Rydberg blockade on a 23-site patch of the kagome lattice, at detuning Δ = 2

23 atoms sit on a triangular grid of spacing 1 (dots are empty):
   .   .   1   .   2   .
 .   3   4   5   6   .   .
   .   7   .   8   .   9
10  11  12  13  14  15   .
   .   .  16   .  17   .
 .   .  18  19  20  21  22
   .   .   .  23   .   .
A radius of 1.9 blockades 61 pairs. No such pair may be doubly excited. In units of half the Rabi frequency, H = −Σ σˣᵢ − Δk on the allowed configurations, where k counts excited atoms and Δ = 2. Bound the lowest energy E₀.

Bounds, including those on Hψ/ψ, ⟨k⟩ and the cliques' levels, are rounded outwards (lower ones down, upper ones up) unless marked ≈. Widths come from the printed bounds.

Keeping the blockade only inside the cliques {1,3,4}, {2,5,6}, {7,10,11}, {8,12,13}, {9,14,15}, {16,18,19}, {17,22}, {20,21,23} enlarges the space, which can only lower the energy. Each clique is then a superatom whose drive grows as √size, with lowest level −(2 + √(4 + 4×3))/2 = −3 and −(2 + √(4 + 4×2))/2 > −2.733, so E₀ ≥ −7×3 − 2.733 = −23.733.

Off-diagonal elements are ≤ 0, so E₀ ≥ min Hψ/ψ for any ψ > 0 (Barta). The N(k) configurations with k excitations leave at most F(k) atoms free to be excited. Take ψ = 1.03ᵏ. Then Hψ/ψ (last column) is lowest for an excited set that leaves the most free:
k | N | such a set | its free atoms | F | −k/1.03 − 2k − 1.03F ≥
0 | 1 | {} | {1…23} | 23 | −23.69
1 | 23 | {2} | {1,3,4,7…23} | 20 | −23.58
2 | 192 | {1,2} | {7…23} | 17 | −23.46
3 | 751 | {1,2,9} | {7,8,10,11,12,13,16…23} | 14 | −23.34
4 | 1499 | {1,2,8,9} | {7,10,11,16…23} | 11 | −23.22
5 | 1583 | {1,2,7,8,9} | {16…23} | 8 | −23.1
6 | 884 | {1,2,7,8,9,22} | {16,18,19,20,23} | 5 | −22.98
7 | 240 | {1,2,8,9,18,20,22} | {7,10,11} | 3 | −23.89
8 | 23 | {1,2,7,8,9,16,17,23} | {} | 0 | −23.77
So this ψ gives E₀ ≥ −23.89. From above, ψ = 2ᵏ weights the rows by N×4ᵏ, mostly k = 4 (3.5%), k = 5 (14.6%), k = 6 (32.6%), k = 7 (35.4%) and k = 8 (13.6%). The unrounded weights give ⟨k⟩ ≥ 6.395, so E₀ ≤ −(2 + 2/2)⟨k⟩ ≤ −19.18.

Now let ψ be any function of k. Barta gives E₀ ≥ −23.36 if every ratio r(k) = ψ(k+1)/ψ(k) has F(k)r(k) ≤ 23.36 − 2k − k/r(k−1). Rounding each down:
  r(0) = 23.36/23 → 1.015
  r(1) = (23.36 − 2 − 1/1.015)/20 → 1.018
  r(2) = (23.36 − 4 − 2/1.018)/17 → 1.023
  r(3) = (23.36 − 6 − 3/1.023)/14 → 1.03
  r(4) = (23.36 − 8 − 4/1.03)/11 → 1.043
  r(5) = (23.36 − 10 − 5/1.043)/8 → 1.07
  r(6) = (23.36 − 12 − 6/1.07)/5 → 1.15
  r(7) = (23.36 − 14 − 7/1.15)/3 → 1.091
and finally 23.36 − 16 − 8/1.091 ≈ 0.027 ≥ 0. This is a tridiagonal eigenproblem with squared off-diagonals (k+1)F(k) = 23, 40, 51, 56, 55, 48, 35, 24. Rayleigh's upper bound replaces F(k) by its mean (k+1)N(k+1)/N(k), giving 23, 2²×192/23 ≈ 33.4, 3²×751/192 ≈ 35.2, 4²×1499/751 ≈ 31.9, 5²×1583/1499 ≈ 26.4, 6²×884/1583 ≈ 20.1, 7²×240/884 ≈ 13.3, 8²×23/240 ≈ 6.13.

Barta's and Rayleigh's bounds, each optimized separately, with parameters counted after symmetry and widths relative to the 4.586 that driving provably gains below −16:
  ψ(k), from the two tridiagonal eigenvalues (8 parameters): [−23.3542, −19.2589], 89%
  a factor per excited atom (23 parameters, 0.1 s): [−23.2286, −20.5217], 59%
  × a function of k (30 parameters, 0.2 s): [−22.3951, −20.5232], 41%
  × a factor per free atom (50 parameters, 2 s): [−21.0879, −20.5757], 11%
  eigenvector (all 5196 configurations): [−20.5861, −20.5860]

With 50 parameters, the ψ found by minimizing ⟨H⟩ has min Hψ/ψ ≈ −26.68, while Barta's best ψ has ⟨H⟩ ≈ −20.34.

Eigenvectors also give E₀ ≥ −18.9975 at Δ = 1.75 and −22.2322 at 2.25. By concavity in Δ, the ground state's ⟨k⟩ lies between 4(20.586 − 18.9975) = 6.354 and 4(22.2322 − 20.586) = 6.5848.